Barta's bound for the XXZ model on an elongated pentagonal bipyramid

For 12 spins 1/2, H = Σ (−SᵢˣSⱼˣ − SᵢʸSⱼʸ + 2 SᵢᶻSⱼᶻ) over 25 bonds: the path 1–2–…–5, the path 6–7–…–10, 1–5, 1–6, 1–11, 2–7, 2–11, 3–8, 3–11, 4–9, 4–11, 5–10, 5–11, 6–10, 6–12, 7–12, 8–12, 9–12, 10–12. Bound the lowest energy E with total Sᶻ = 0, and the step from E to the lowest energy with Sᶻ = 1.

Bounds are rounded outwards (lower ones down, upper ones up) unless marked “about”, and the stars' minima are rounded down. Errors and the step's range come from the printed bounds.

Every exchange element is −1/2, though the graph has odd loops, so E ≥ min Hψ/ψ for any ψ > 0 on the 924 configurations with 6 spins down. If a counts antiparallel bonds, ψ = 1 has Hψ/ψ = 12.5 − 1.5a. As a is at most 19 and averages 25×2×6×6/(12×11) = 150/11, −16 ≤ E ≤ −7.954.

Take ψ = tᵃ with t = 1.38. Exchanging an antiparallel bond's spins adds −½t^(the change in a) to the diagonal energy. The worst configuration at each a:
a | configurations | down spins of the worst | Hψ/ψ
19 | 10 | {3,5,6,7,9,11} | −6.5 − ½(4t⁻¹ + 8t⁻² + 2t⁻³ + 4t⁻⁴ + t⁻⁶) ≥ −11.055
18 | 20 | {1,3,5,6,7,9} | −5.5 − ½(2t + 2 + 2t⁻¹ + 4t⁻² + 2t⁻³ + 6t⁻⁴) ≥ −10.863
17 | 40 | {1,3,6,7,9,11} | −4.5 − ½(2t² + 2t + 2t⁻¹ + 5t⁻² + 2t⁻³ + 4t⁻⁴) ≥ −10.754
16 | 80 | {1,3,4,6,7,9} | −3.5 − ½(2t² + 2t + 2 + 4t⁻¹ + 6t⁻²) ≥ −10.809
15 | 172 | {4…8,11} | −2.5 − ½(3t² + 2t + 4 + 4t⁻¹ + 2t⁻²) ≥ −10.711
14 | 210 | {1,4…8} | −1.5 − ½(4t² + 4t + 4 + 2t⁻¹) ≥ −10.794
13 | 150 | {3…7,11} | −0.5 − ½(t⁶ + 2t² + 4t + 4 + 2t⁻²) ≥ −11.143
12 | 100 | {1,2,3,4,6,7} | 0.5 − ½(t⁴ + 2t³ + 4t² + t + 1 + 2t⁻¹ + t⁻³) ≥ −9.856
11 | 70 | {2,3,4,6,7,11} | 1.5 − ½(2t⁴ + 2t³ + 4t² + 2t + t⁻²) ≥ −10.207
10 | 10 | {1,2,3,6,7,8} | 2.5 − ½(4t⁴ + 2t³ + 4t) ≥ −10.142
9 | 60 | {1,2,3,4,6,11} | 3.5 − ½(t⁶ + 2t⁴ + 2t³ + 2t² + 2) ≥ −9.113
5 | 2 | {1…5,11} | 7.5 − ½(5t⁶) ≥ −9.767
So E ≥ −11.143. Raising t worsens the row a = 13, and lowering it a = 19. Numerically, those values of a hold 2.8% and 22% of the true state's weight.

For comparison, a star of d bonds with Sᶻ = m has its lowest level at −Δ/4 − ½√((d+1)²/4 + (Δ² − 1)m²) if |m| ≤ (d − 1)/2, where Δ = 2 is the zz coupling. Its polarized states, at Δd/4, lie higher. H is half the sum of the stars of 4 and 5 bonds around every site, with the minima −0.5 − ½√(2.5² + 3×1.5²) and −0.5 − ½√(3² + 3×2²), so E ≥ ½(−10×2.303 − 2×2.792) = −14.307.

The eigenvector certifies −10.44068 ≤ E ≤ −10.44067. Barta's and Rayleigh's bounds, each optimized, with parameters counted after symmetry and errors relative to that upper end:
  tᵃ (1 parameter): −11.078 (6.1%) and −10.352 (0.85%)
  a factor per bond (3 parameters): −10.932 (4.7%) and −10.358 (0.79%)
  + pairs at distance 2 (6 parameters): −10.907 (4.5%) and −10.397 (0.42%)
  + all pairs (6 parameters): −10.907 (4.5%) and −10.397 (0.42%)
Rayleigh's best t is about 1.482, and at its unrounded value Barta's bound is about −19.0.

With 5 spins down, such functions give [−9.96, −9.55]. So by them alone the step lies between −9.96 + 10.397 = 0.437 and −9.55 + 10.907 = 1.357. That sector's eigenvector certifies [−9.57208, −9.57207], and the two eigenvectors narrow the difference to [0.86859, 0.86861].